Lowest level of a polyomino of 14 squares with free, hard and attractive walls

A B · C
D E F G
H I J K
L M N ·

In the union of these 14 unit squares, a particle has the energy ∫|∇ψ|² + ∮αψ², so that ∂ψ/∂n + αψ = 0 on the boundary. Here α = −1 along the bottom of LMN and the bottom of K; α = ∞ (hard, ψ = 0) along the left of ADHL, the right of N and the right of CGK; and α = 0 (free, or Neumann) on every other wall. Bound the lowest eigenvalue λ, in the continuum, and decide its sign. Then bound the probabilities of some well-occupied squares.

Bounds, including those on probabilities, are rounded outwards (lower ones down, upper ones up). Gaps and the probabilities' ranges come from the printed numbers.

Along a straight run of squares, the energy per unit probability is at least the lowest level of an interval with the same length and end coefficients.

direction | runs | length | α at the ends | level ≥
along x | AB | 2 | 0, ∞ | 0.6168
along x | C | 1 | 0, ∞ | 2.4674
along x | DEFG, HIJK | 4 | ∞, ∞ | 0.6168
along x | LMN | 3 | ∞, ∞ | 1.0966
along y | ADHL, BEIM | 4 | −1, 0 | −1.0014
along y | CGK, FJN | 3 | −1, 0 | −1.0097

No square's two runs are cheaper than F's, so slicing gives λ ≥ −0.3929.

From above, try a piecewise bilinear ψ with these corner values:

 0  1  2  0  0
 0  2  2  1  0
 0  3  3  2  0
 0  7  7  0  0
 0 19 19  0  ·

Summed over A to N, ∫|∇ψ|² = (16 + 4 + 4 + 40 + 6 + 12 + 16 + 190 + 96 + 138 + 16 + 1374 + 864 + 1374)/6 = 2075/3 and ∫ψ² = (28 + 112 + 4 + 76 + 228 + 150 + 28 + 316 + 948 + 384 + 16 + 2172 + 6516 + 2172)/36 = 6575/18. The integral of ψ² is 1805/3 where α = −1. So λ ≤ 324/1315 ≤ 0.2464.

Hersch's method gives each shared edge its own number p, and adds p∫ψ² over that edge to the energy on one side and −p∫ψ² on the other, which changes nothing in total. Each square then separates into intervals with these Robin coefficients at their ends (α at walls), and λ is at least the lowest square's level. The table gives each interval's two coefficients and its ground state, with rounded constants and coordinates measured within the square, and adds up the exact levels, each rounded down.

square | x ends: ground state | y ends: ground state | level ≥
A | (∞, −0.79): sin(0.777x) | (−0.48, 0): cosh(0.753(1−y)) | 0.6041 − 0.5676 = 0.0365
B | (0.79, 0): cos(0.787(1−x)) | (−0.5, 0): cosh(0.772(1−y)) | 0.6196 − 0.5956 = 0.0240
C | (0, ∞): cos(πx/2) | (−1.43, 0): cosh(1.56(1−y)) | 2.4674 − 2.4388 = 0.0286
D | (∞, −0.73): sin(0.876x) | (−0.78, 0.48): cosh(0.863(1−y) + 0.63) | 0.7676 − 0.7455 = 0.0221
E | (0.73, −0.05): cos(0.722x − 0.79) | (−0.65, 0.5): cosh(0.707(1−y) + 0.88) | 0.5210 − 0.4992 = 0.0218
F | (0.05, 1.08): cos(0.920x − 0.054) | (−0.65, 0): cosh(0.905(1−y)) | 0.8458 − 0.8184 = 0.0274
G | (−1.08, ∞): sinh(0.494(1−x)) | (−0.44, 1.43): sin(0.520(1−y) + 0.35) | −0.2439 + 0.2700 = 0.0261
H | (∞, −0.65): sin(0.990x) | (−0.94, 0.78): cosh(0.970(1−y) + 1.1) | 0.9794 − 0.9405 = 0.0389
I | (0.65, 0.35): cos(0.952x − 0.60) | (−0.89, 0.65): cosh(0.941(1−y) + 0.85) | 0.9056 − 0.8855 = 0.0201
J | (−0.35, 0.55): sin(0.0839(1−x) + 0.15) | (−0.38, 0.65): sin(0.145(1−y) + 0.22) | 0.0070 + 0.0210 = 0.0280
K | (−0.55, ∞): sin(1.11(1−x)) | (−1, 0.44): cosh(1.10(1−y) + 0.42) | 1.2347 − 1.2095 = 0.0252
L | (∞, −0.62): sin(1.03x) | (−1, 0.94): cosh(1.01(1−y) + 1.7) | 1.0571 − 1.0192 = 0.0379
M | (0.62, 0.54): cos(1.03x − 0.54) | (−1, 0.89): cosh(1.02(1−y) + 1.4) | 1.0549 − 1.0356 = 0.0193
N | (−0.54, ∞): sin(1.12(1−x)) | (−1, 0.38): cosh(1.11(1−y) + 0.36) | 1.2596 − 1.2368 = 0.0228

Hence λ ≥ 0.0193, set by M. Subdividing tightens this. Each row below uses the optimal p on its grid for the lower bound, and Rayleigh–Ritz with piecewise biquadratic functions for the upper one. The best trial state's kinetic energy is 1.91. Graded parts grow as 1:3:5:… from both ends.

parts per side | numbers p | functions | lower | upper | gap/kinetic energy | time
1 | 19 | 56 | 0.0240 | 0.0658 | 2.2% | 10 ms
2 equal | 94 | 226 | 0.0358 | 0.0596 | 1.2% | 30 ms
4 graded | 412 | 902 | 0.0458 | 0.0559 | 0.53% | 60 ms
8 graded | 1720 | 3598 | 0.0503 | 0.0544 | 0.21% | 0.2 s
16 graded | 7024 | 14366 | 0.0521 | 0.0538 | 0.089% | 1.1 s

The attraction is too weak to pull λ below zero, which the printed certificate is the first to prove.

Add a potential ±v where the ground state has probability P. As a trial state it gives λ(±v) ≤ λ ± vP, so with λ ≤ 0.0538, Hersch's lower bounds on λ(+v) and λ(−v) confine P.

place | v | λ(+v) ≥ | λ(−v) ≥ | proved range of P | best trial state
M | 0.2 | 0.1476 | −0.0485 | 46.9% to 51.2% | 49.2%
N | 0.2 | 0.0835 | 0.0176 | 14.8% to 18.1% | 16.5%
L | 0.2 | 0.0814 | 0.0196 | 13.8% to 17.1% | 15.5%
I | 0.5 | 0.0880 | 0.0100 | 6.8% to 8.8% | 7.8%